Weighted clusters for a compass-type model on the J₁–J₂–J₃ honeycomb lattice, K = (−1, −0.2, −0.5)

Spins 1/2 with Pauli matrices σ = (X, Y, Z) sit on the infinite J₁–J₂–J₃ honeycomb lattice. Its 2D cell has two sites (A1, A2), and A2(−1,0) is A2 shifted by (−1,0) cells. Each cell's twelve bonds form three symmetry classes:
class 1, K₁ = −1: x-bonds A1–A2, A1–A2(−1,0), A1–A2(0,−1) (first neighbours, making a connected net)
class 2, K₂ = −0.2: x-bonds A1–A1(1,0), A1–A1(0,1), A1–A1(1,−1), A2–A2(1,0), A2–A2(0,1), A2–A2(1,−1) (second neighbours, making separate nets)
class 3, K₃ = −0.5: y-bonds A1–A2(1,−1), A1–A2(−1,1), A1–A2(−1,−1) (third neighbours, making separate nets)
H = Σ K σᵞᵢσᵞⱼ counts each bond once. Here γ is the bond's own axis. Bound the ground-state energy per site, e.

Bounds are rounded outwards (lower ones down, upper ones up). Gaps and percentages come from the printed numbers.

Let k₁, k₂, k₃ be the means of ⟨σᵞσᵞ⟩ over each class. Then e = −1.5 k₁ − 0.6 k₂ − 0.75 k₃. A site's half of its bonds splits by axis into anticommuting sums, with norms (2.1, 0.75) at A1. Their squares add, so e ≥ −√(2.1² + 0.75²) ≥ −2.2300.

Any state bounds e from above. These repeat a unit along the given cell vectors, perhaps with commuting or disjoint gates on top, so that interval arithmetic can evaluate them on the infinite lattice.
optimized unit | repeated by | e ≤
two unentangled spins | (1,0) (0,1) | −2.1 + 10⁻⁶
two spins with 12 commuting gates exp(−iθSᶻSᶻ), one a bond, in local axes | (1,0) (0,1) | −2.1222
one 16-site cluster | (3,−2) (1,2) | −2.1111
one 16-site cluster joined by four 4-site gates | (3,−2) (1,2) | −2.1159

For Anderson's cluster bound, spread one cell's total couplings, −3 for k₁, −1.2 for k₂ and −1.5 for k₃, over the matching terms in a cluster, to make an operator W. Averaged over its symmetry copies, ⟨W⟩ = 2e in the ground state, so e ≥ λ/2 for its lowest eigenvalue λ. The weights can be tuned, and other terms added with weights that cancel over equivalent places, since neither changes that average. These are six of 50 clusters tried with tuned weights, each the best trade-off of bound and simplicity in its size range, except II, picked as a weaker contrast:
I, a triangle with two of its 16 neighbours: A1, A2, A1(1,0), A1(1,1), A1(−1,1)
II, a 6-site simplex: A1, A2, A1(1,0), A2(0,−1), A1(1,−1), A2(1,−1)
III, A1 with six of its twelve neighbours: A1, A2, A2(−1,0), A2(0,−1), A2(1,−1), A2(−1,1), A2(−1,−1)
IV, a triangle with six of its 16 neighbours: A1, A2, A1(1,0), A1(0,1), A1(1,−1), A2(1,0), A2(−1,0), A1(1,1), A1(−1,1)
V, a tetrahedron with six of its 20 neighbours: A1, A2, A1(1,0), A1(1,−1), A2(0,−1), A2(1,−1), A2(1,0), A2(−1,0), A1(1,1), A1(−1,1)
VI, a square with eight of its 24 neighbours and two further sites: A1, A1(1,0), A2(0,1), A2(−1,1), A2, A1(0,1), A1(1,−1), A2(−1,2), A2(1,−2), A1(−1,3), A2(1,0), A2(−1,0), A1(1,1), A1(−1,1)

The table has certified lower bounds on e, with the number of free weights in brackets. The gap is from a row's best bound to the best trial state's energy, relative to that energy's magnitude, 2.1222.
cluster | sites | bonds by class | equal weights | tuned weights | added pair terms | added four-site terms | gap | seconds
I | 5 | 2+3+2 | −2.1887 | −2.1664 (1) | −2.1664 (3) | none free | 2.1% | 0.1
II | 6 | 6+6+3 | −2.1789 | none free | none free | none free | 2.7% | 0.2
III | 7 | 3+9+3 | −2.1652 | −2.1411 (1) | −2.1411 (3) | none free | 0.89% | 0.3
IV | 9 | 7+11+5 | −2.1603 | −2.1267 (10) | −2.1256 (42) | not run | 0.16% | 2
V | 10 | 10+12+5 | −2.1679 | −2.1268 (12) | −2.1255 (54) | not run | 0.16% | 9
VI | 14 | 13+18+8 | −2.1488 | −2.1256 (10) | −2.1245 (54) | not run | 0.11% | 67
On VI, tuned weights close 87% of the gap from −2.1488 and added pair terms 4.1%. The 5 sites of I beat the 6 of II by 0.0125.

Number the sites of IV from 1 to 9. Each row's terms share its weight evenly.
for | terms | equal weight | mean in a ground state of that W | tuned weight
k₁ | 1–2, 2–3 | −6/7 | 0.962 | −3.538
k₁ | 1–7, 3–6 | −6/7 | 0.986 | 1.767
k₁ | 2–4 | −3/7 | 0.937 | −1.307
k₁ | 6–8, 7–9 | −6/7 | 0.974 | 0.078
k₂ | 1–3 | −6/55 | 1.000 | 0.355
k₂ | 1–4, 3–4 | −12/55 | 0.972 | 1.316
k₂ | 1–5, 3–5 | −12/55 | 0.980 | −0.217
k₂ | 1–9, 3–8 | −12/55 | 0.987 | −0.125
k₂ | 2–6, 2–7 | −12/55 | 0.949 | −2.069
k₂ | 4–8, 4–9 | −12/55 | 0.960 | −0.46
k₃ | 2–5 | −0.3 | 0.187 | −0.467
k₃ | 2–8, 2–9 | −0.6 | 0.151 | −0.958
k₃ | 4–6, 4–7 | −0.6 | 0.168 | −0.075
Equal weights let k₁ be 0.937 on 2–4 but 0.986 on the equivalent 1–7. Tuning gives these two terms the weights −1.3 and 0.88, and both means become 0.984 in a mixture of the tuned W's lowest states. With these rounded weights, interval Cholesky factorization proves W ≥ −4.2536, so e ≥ −2.1268. The table's −2.1267 comes from a separate certificate, with the weights tuned to seven decimals.

That optimum still tells apart operators that the lattice makes equivalent. Added terms equalize the set below, the best of up to four tried, using two of the 32 further free weights.
added terms | mean beforehand | weight
Z₂Z₅ | −0.066 | 0.222
Z₂Z₈, Z₂Z₉ | −0.067 | 0.406
Z₄Z₆, Z₄Z₇ | −0.078 | −0.628
The 13 earlier weights are now −3.53, 1.596, −1.063, −0.003, 0.725, 0.45, −0.011, −0.004, −2.298, −0.062, −0.243, −0.538, −0.719. With this rounding, W ≥ −4.2515, so e ≥ −2.1258, a gain of 0.001. The table's −2.1256 comes from a separate certificate, with all 42 free weights tuned to seven decimals.

The best lower bound is the table's entry for VI with added pair terms, whose certificate isn't printed. So −2.1245 ≤ e ≤ −2.1222, which is 0.0222 to 0.0245 below the unentangled state's −2.1. Diagonalizing 16 sites with periods (3,−2) (1,2) gives an uncertified −2.1227.
uncertified mean | optimum of cluster VI | best trial state | difference × coefficient in e
k₁ | 0.9872 | 0.9895 | −0.0035
k₂ | 0.9872 | 0.9895 | −0.0014
k₃ | 0.0682 | 0.0591 | 0.0068
The last column adds up to 0.0019, which differs from cluster VI's gap of 0.0023 owing to rounding.

Retuning cluster IV, without added terms, at other values of K₂ gives these bounds, beside its uncertified means:
K₂ | e ≥ | k₁ | k₂ | k₃
−0.8 | −3.9132 | 1.00 | 1.00 | 0.04
−0.6 | −3.3159 | 0.99 | 0.99 | 0.04
−0.4 | −2.7199 | 0.99 | 0.99 | 0.06
0 | −1.5410 | 0.96 | 0.96 | 0.13
0.2 | −1.0733 | 0.33 | −0.05 | 0.73
0.6 | −1.3233 | 0.26 | −0.27 | 0.58
Used as a trial state at another K₂, the original ground state has energy e + (3k₂)(K₂ + 0.2), which can't be below that row's bound. Since e ≤ −2.1222, K₂ = 0 gives k₂ ≥ (−1.5410 + 2.1222)/0.6 ≥ 0.968 and K₂ = −0.6 gives k₂ ≤ (−3.3159 + 2.1222)/(−1.2) ≤ 0.995.